The binding threshold of a sum of exponentials

(a) A particle in three dimensions has H = −∇² + V with V = gP and P = e^(−r) − 3e^(−2r) (ħ²/2m = 1). Enclose the coupling g* > 0 above which it has a negative level.
(b) As in (a), with P = e^(−r) − 4e^(−2r).
(c) As in (a), with P = e^(−r) − 5e^(−2r).

Bounds are rounded outwards (lower ones down, upper ones up). Gaps and percentages come from the rounded numbers as printed.

(a) A lowest bound state would be nodeless, and so lie among s states. On u = rψ, with u(0) = 0, H acts as −u″ + Vu. Put z = 1 − e^(−r) ∈ (0, 1), so that z′ = 1 − z and P = −2 + 5z − 3z². For real W(r), integrating ‖u′ + Wu‖² by parts gives H = A†A + U, with A = d/dr + W and U = V + W′ − W² (it is enough to treat u that vanish near r = 0). As A†A ≥ 0, H ≥ inf U, and a number lies under U if the difference can be written with no negative term. If U ≥ 0 at some g, nothing binds there or at any smaller g.

At g = 8, W = −1/z + 1 + 4z − 4z² has
  W′ = 1/z² − 1/z + 4 − 12z + 8z² and W² = 1/z² − 2/z − 7 + 16z + 8z² − 32z³ + 16z⁴
  zU = 1 − 5z + 12z² − 24z³ + 32z⁴ − 16z⁵ = (1 − z)(z − 1/2)²(4 + 16z²) ≥ 0
so g* ≥ 8.

Take u = φ = z e^(−r). Averaging over the normalized φ², ⟨zⁿ⁺¹⟩/⟨zⁿ⟩ = (n + 3)/(n + 5), so ⟨1/z²⟩ = 6, ⟨1/z⟩ = 2, ⟨z⟩ = 3/5 and ⟨z²⟩ = 2/5. Then
  kinetic = ⟨1/z² − 4/z + 4⟩ = 6 − 8 + 4 = 2
  potential/g = ⟨−2 + 5z − 3z²⟩ = −2 + 3 − 6/5 = −1/5
so it binds once g > 2/(1/5) = 10, and g* ≤ 10.

So 8.00 ≤ g* ≤ 10.00, a gap of 21% of g* itself. Numerically (uncertified) g* ≈ 9.690. On the same scale the lower bound misses it by 17%, and the upper by 3.2%.

(b) Put z = 1 − e^(−r) ∈ (0, 1), so that z′ = 1 − z and P = −3 + 7z − 4z².

At g = 2, W = −1/z + 2 − z has
  W′ = 1/z² − 1/z − 1 + z and W² = 1/z² − 4/z + 6 − 4z + z²
  zU = 3 − 13z + 19z² − 9z³ = (1 − z)[9(z − 5/9)² + 2/9] ≥ 0
so g* ≥ 2.

At g = 4, W = −1/z + 2/3 + 11z/3 − 10z²/3 has
  W′ = 1/z² − 1/z + 11/3 − 31z/3 + 20z²/3 and W² = 1/z² − 4/(3z) − 62/9 + 104z/9 + 9z² − 220z³/9 + 100z⁴/9
  zU = 1/3 − 13z/9 + 55z²/9 − 55z³/3 + 220z⁴/9 − 100z⁵/9 = (1 − z)[(100/9)z²(z − 3/5)² + (z − 5/9)² + 2/81] ≥ 0
so g* ≥ 4.

Take u = (1 + z)φ with φ = z e^(−r). Averaging over the normalized φ², ⟨zⁿ⁺¹⟩/⟨zⁿ⟩ = (n + 3)/(n + 5), so ⟨1/z²⟩ = 6, ⟨z⟩ = 3/5, ⟨z²⟩ = 2/5, ⟨z³⟩ = 2/7 and ⟨z⁴⟩ = 3/14. Then
  kinetic = ⟨1/z² − 6 + 9z²⟩ = 6 − 6 + 18/5 = 18/5
  potential/g = ⟨−3 + z + 7z² − z³ − 4z⁴⟩ = −3 + 3/5 + 14/5 − 2/7 − 6/7 = −26/35
so it binds once g > (18/5)/(26/35) = 63/13, and g* ≤ 63/13 < 4.85.

So 4.00 ≤ g* ≤ 4.85, a gap of 18% of g* itself. Numerically (uncertified) g* ≈ 4.615. On the same scale the lower bounds 2.00 and 4.00 miss it by 57% and 13%, and the upper by 5.1%.

(c) Put z = 1 − e^(−r) ∈ (0, 1), so that z′ = 1 − z and P = −4 + 9z − 5z².

At g = 3/2, W = −1/z + 2 − z has
  W′ = 1/z² − 1/z − 1 + z and W² = 1/z² − 4/z + 6 − 4z + z²
  zU = 3 − 13z + 37z²/2 − 17z³/2 = (1 − z)[(25/3)(z − 3/5)² + z²/6] ≥ 0
so g* ≥ 3/2.

At g = 5/2, W = −1/z + 1/2 + 7z/2 − 3z² has
  W′ = 1/z² − 1/z + 7/2 − 19z/2 + 6z² and W² = 1/z² − 1/z − 27/4 + 19z/2 + 37z²/4 − 21z³ + 9z⁴
  U = 1/4 + 7z/2 − 63z²/4 + 21z³ − 9z⁴ = (1 − z)[9z(z − 2/3)² + (1/4)(1 − z)] ≥ 0
so g* ≥ 5/2.

Take u = (1 + z)φ with φ = z e^(−r). Averaging over the normalized φ², ⟨zⁿ⁺¹⟩/⟨zⁿ⟩ = (n + 3)/(n + 5), so ⟨1/z²⟩ = 6, ⟨z⟩ = 3/5, ⟨z²⟩ = 2/5, ⟨z³⟩ = 2/7 and ⟨z⁴⟩ = 3/14. Then
  kinetic = ⟨1/z² − 6 + 9z²⟩ = 6 − 6 + 18/5 = 18/5
  potential/g = ⟨−4 + z + 9z² − z³ − 5z⁴⟩ = −4 + 3/5 + 18/5 − 2/7 − 15/14 = −81/70
so it binds once g > (18/5)/(81/70) = 28/9, and g* ≤ 28/9 < 3.12.

So 2.50 ≤ g* ≤ 3.12, a gap of 22% of g* itself. Numerically (uncertified) g* ≈ 2.829. On the same scale the lower bounds 1.50 and 2.50 miss it by 47% and 12%, and the upper by 10%.